The lowest band of an electron near a hard edge in a reversing magnetic field

H = −∂²/∂x² + (−i∂/∂y − A(x))² acts in the continuum half-plane, with ψ = 0 at x = 0. The field B = A′ is −2 for 0 < x < 1.5, 0 for 1.5 < x < 2.5 and 1 for x > 2.5, and A(0) = 0. Enclose E, the bottom of the spectrum.

Bounds are rounded outwards (lower ones down, upper ones up), and the least values of G and the parabolas' minima are rounded down. Gaps come from the printed numbers.

Here A = −2x, −3 and x − 5.5 in turn. For ψ = e^(iky)f(x), the potential for f is (A − k)², with lowest level E(k). The commutator of the two velocities gives H ≥ −B ≥ −1. Keeping some kinetic energy, H ≥ −0.91∂²/∂x² + 0.3B, a potential with steps −0.6, 0 and 0.3 whose spectrum starts above 0.265.

From above, take f = 5x − x² on 0 < x < 5, and 0 elsewhere.
x | ∫f² | ∫f′² | ∫Af² | ∫A²f²
0 to 1.5 | 1359/80 | 39/2 | −2349/64 | 19197/224
1.5 to 2.5 | 8423/240 | 4/3 | −8423/80 | 25269/80
2.5 to 5 | 625/12 | 125/6 | −44375/384 | 364375/1344
The best k is ⟨A⟩ ≈ −2.47249, with energy 0.4000 + 6.4577 − 6.1132, so E ≤ 0.745.

At k = −2.6, for any continuous F, expanding ∫(f′ + Ff)² ≥ 0 bounds E(k) by the least of G = F′ − F² + (A + 2.6)².
x | F | G | least
0 to 0.25 | −2 + 0.08x | 2.84 − 10.08x + 3.9936x² | 0.569
0.25 to 0.5 | −2.23 + x | 2.7871 − 5.94x + 3x² | 0.567
0.5 to 0.75 | −2.39 + 1.32x | 2.3679 − 4.0904x + 2.2576x² | 0.570
0.75 to 1 | −2.42 + 1.36x | 2.2636 − 3.8176x + 2.1504x² | 0.569
1 to 1.25 | −2.38 + 1.32x | 2.4156 − 4.1168x + 2.2576x² | 0.556
1.25 to 1.5 | −2.08 + 1.08x | 3.5136 − 5.9072x + 2.8336x² | 0.557
1.5 to 1.75 | −1.42 + 0.64x | −1.2164 + 1.8176x − 0.4096x² | 0.588
1.75 to 2 | −1.14 + 0.48x | −0.6596 + 1.0944x − 0.2304x² | 0.550
2 to 2.25 | −1.06 + 0.44x | −0.5236 + 0.9328x − 0.1936x² | 0.567
2.25 to 2.5 | −0.97 + 0.4x | −0.3809 + 0.776x − 0.16x² | 0.555
2.5 to 2.75 | −1.37 + 0.56x | 7.0931 − 4.2656x + 0.6864x² | 0.553
2.75 to 3 | −1.7 + 0.68x | 6.2 − 3.488x + 0.5376x² | 0.574
3 to 3.25 | −1.82 + 0.72x | 5.8176 − 3.1792x + 0.4816x² | 0.572
3.25 to 3.5 | −1.82 + 0.72x | 5.8176 − 3.1792x + 0.4816x² | 0.570
3.5 to 3.75 | −1.68 + 0.68x | 6.2676 − 3.5152x + 0.5376x² | 0.550
3.75 to 4 | −1.38 + 0.6x | 7.1056 − 4.144x + 0.64x² | 0.565
above 4 | −2.98 + x | 0.5296 + 0.16x | 1.169
So E(−2.6) ≥ 0.550, against an uncertified estimate of 0.653.

Outside −5.5 ≤ k ≤ 2.5, |A − k| ≥ 2.5 for 0 ≤ x ≤ 2.5. Any zero of A − k then has 2.5 magnetic lengths of uniform field on each side. Cut out with Neumann ends, that oscillator starts above 0.98|B|, and the potential is higher everywhere else, so E(k) ≥ 0.98. In between, E(k) − k² is a minimum of functions linear in k, so it's concave and lies above its chords. Fine step potentials bound E(k) at each node:
k | E(k) ≥ | parabola below E back to the last node (rounded) | its minimum
−5.5 | 7.892 | – | –
−3.3 | 1.012 | k² + 5.6727k + 8.8420 | 1.012 at −3.3
−2.7 | 0.658 | k² + 5.4100k + 7.9750 | 0.657 at −2.71
−2.5 | 0.660 | k² + 5.2100k + 7.4350 | 0.648 at −2.61
−2 | 0.827 | k² + 4.8340k + 6.4950 | 0.653 at −2.42
−1 | 0.996 | k² + 3.1690k + 3.1650 | 0.654 at −1.58
−0.2 | 0.999 | k² + 1.2038k + 1.1998 | 0.837 at −0.60
0.7 | 0.999 | k² − 0.5000k + 0.8590 | 0.796 at 0.25
1.6 | 0.999 | k² − 2.3000k + 2.1190 | 0.796 at 1.15
2.5 | 0.999 | k² − 4.1000k + 4.9990 | 0.796 at 2.05
The weakest stretch, −2.7 to −2.5, gives E ≥ 0.648.

Finite elements at k = −2.61 give E ≤ 0.652631. Adding nodes where the bound is weakest, with each E(k) bounded to five places:
nodes | weakest k | lower | gap/max abs(B) | seconds
2 | −1.07 | −12 | 6.3 | 0.6
4 | −2.48 | −1.3 | 0.98 | 1
7 | −2.74 | 0.27 | 0.19 | 2
11 | −2.59 | 0.65218 | 2.3e-4 | 2
13 | −2.61 | 0.652577 | 2.7e-5 | 3
With 13 nodes, the parabolas stay above the unrounded upper bound outside [−2.63, −2.59], so any minimizing k lies there.

At k = −2.61, ⟨x⟩ ≈ 2.43, ⟨(A − k)²⟩ ≈ 0.245 and E″ ≈ 1.3, and the regions hold 0.1366, 0.4003 and 0.4631 of the state (uncertified). The band dips at least 0.347 below the bulk Landau level 1.